Delsarte–Yudin bounds for 128 particles on the sphere S¹⁰ with the Coulomb repulsion 1/r

N = 128 classical particles lie on the unit sphere in ℝ¹¹, and r is the chord between two. The energy E sums 1/r over all 8128 pairs, and E₀ is its minimum.

Bounds are rounded outwards (lower ones down, upper ones up). Gaps come from the printed bounds, and shares of the gap are rounded so that they add up.

With t = x·y = 1 − r²/2, a pair has f(t) = 1/(2 − 2t)^(1/2). The zonal polynomials of S¹⁰ are P₁ = t, P₂ = (11t² − 1)/10, P₃ = (13t³ − 3t)/10, P₄ = (65t⁴ − 26t² + 1)/40, P₅ = (17t⁵ − 10t³ + t)/8, … By the addition theorem, each structure factor S_k = 1 + (1/64) Σ_pairs P_k(t) is a sum of squares. For h = Σ c_k P_k,
E = 8192 c₀ − 64 h(1) + Σ_pairs (f − h) + 64 Σ_(k≥1) c_k S_k,
so E₀ ≥ 8192 c₀ − 64 h(1) if h ≤ f and c₁, c₂, … ≥ 0.

Where should h touch f? The uniform moments are ⟨t^j⟩ = 0, 1/11, 0, 3/143, 0, … If S₁ to S_m vanished, a particle's 127 partners would have Σ t^j = 128⟨t^j⟩ − 1 = −1, 117/11, −1, 241/143, −1, … up to j = m. Rule m, the Gauss or Radau quadrature for these sums, puts w partners at each root t of a polynomial. As f's derivatives are nonnegative, its Hermite interpolant there is an h ≤ f. Each has c_k ≥ 0, and proves E₀ ≥ 64 Σ w f. The last column is the rule's own 1 + Σ w P_(m+1)(t), which no real configuration can make negative. All entries are calculated from the unrounded t and w.
m | polynomial | t (w) | f(t) | lower bound | S_(m+1)
1 | 127t + 1 | −0.008 (127) | 0.7043 | 5724 | −12
2 | (t + 1)(693t − 53) | −1 (9.95), 0.076 (117.05) | 0.5000, 0.7358 | 5830.4 | −12
3 | 638t² + 55t − 53 | −0.335 (55.82), 0.248 (71.18) | 0.6121, 0.8156 | 5902.07 | −1.2
4 | (t + 1)(689t² + 4t − 53) | −1 (0.94), −0.280 (62.48), 0.274 (63.58) | 0.5000, 0.6249, 0.8301 | 5906.99 | 0.11
At m = 5, 663t³ + 715t² − 43t − 55 has a root outside (−1, 1). Rule 4 has S₆ = 3.2, S₇ = 0.032, S₈ = 1.4, S₉ = 0.074, S₁₀ = 2.2, and nothing negative up to k = 18, so by duality those degrees add nothing.

For an explicit h of degree 4, round the nodes to −1, −0.3, −0.3, 0.3, 0.3 (doubled where h is tangent). Calculated unrounded and shown to 6 decimals, f's divided differences are
order 0: 0.5, 0.620174, 0.620174, 0.845154, 0.845154
order 1: 0.171677, 0.238528, 0.374968, 0.603682
order 2: 0.095502, 0.227399, 0.38119
order 3: 0.101459, 0.256319
order 4: 0.119123
h = 0.5 + 0.171677(t + 1) + 0.095502(t + 1)(t + 0.3) + 0.101459(t + 1)(t + 0.3)² + 0.119123(t + 1)(t + 0.3)²(t − 0.3)
= 0.706242 + 0.351899t + 0.282852t² + 0.256319t³ + 0.119123t⁴
= 0.734455 + 0.411049 P₁ + 0.300456 P₂ + 0.197168 P₃ + 0.073306 P₄.
Here f − h = (t + 1)(t + 0.3)²(t − 0.3)² f⁽⁵⁾(ξ)/120 ≥ 0, h(1) = 1.7164 and E₀ ≥ 5906.8.

The best of 295 numerical descents has, numerically, 8 kinds of site, with t from −1 to 0.413. Its verified energy gives 5906.99 ≤ E₀ ≤ 5909.16. Random positions average 5991.52, so the correlation energy (the amount that the upper bound saves) is 82.36. Relative to the correlation energy, the gap is 225% at degree 1, 96% at 2, 8.6% at 3 and 2.6% at 4.

Of the remaining gap of 2.17, Σ (f − h) supplies 66.3% (all shares are uncertified, and from unrounded values). Here the trial's pairs are assigned to the relaxed optimum's nearest shell in t:
r | partners, relaxed | partners, trial | share of gap
1.205 | 63.6 | 66.19 | 43.9%
1.600 | 62.5 | 60.06 | 22.1%
2.000 | 0.94 | 0.75 | 0.3%
The S_k supply 33.7%. Forbidding P_k at degree 4 adds the last column to the relative gap. A 0 means zero within the solvers' tolerance.
k | c_k | relaxed S_k | trial S_k | share of gap | loss
1 | 0.410 | 0 | 2.0×10⁻⁸ | under 0.1% | 1400%
2 | 0.297 | 0 | 0.0015 | 1.3% | 221%
3 | 0.192 | 0 | 0.00088 | 0.5% | 93%
4 | 0.0708 | 0 | 0.15 | 31.9% | 6.0%

No slack term can exceed the gap, so a ground state has every r ≥ 0.26 (by interval bounds on the last f − h; the trial's least is 1.084) and S₁ ≤ 2.17/(64c₁) ≤ 0.083, or |Σx| ≤ 3.3.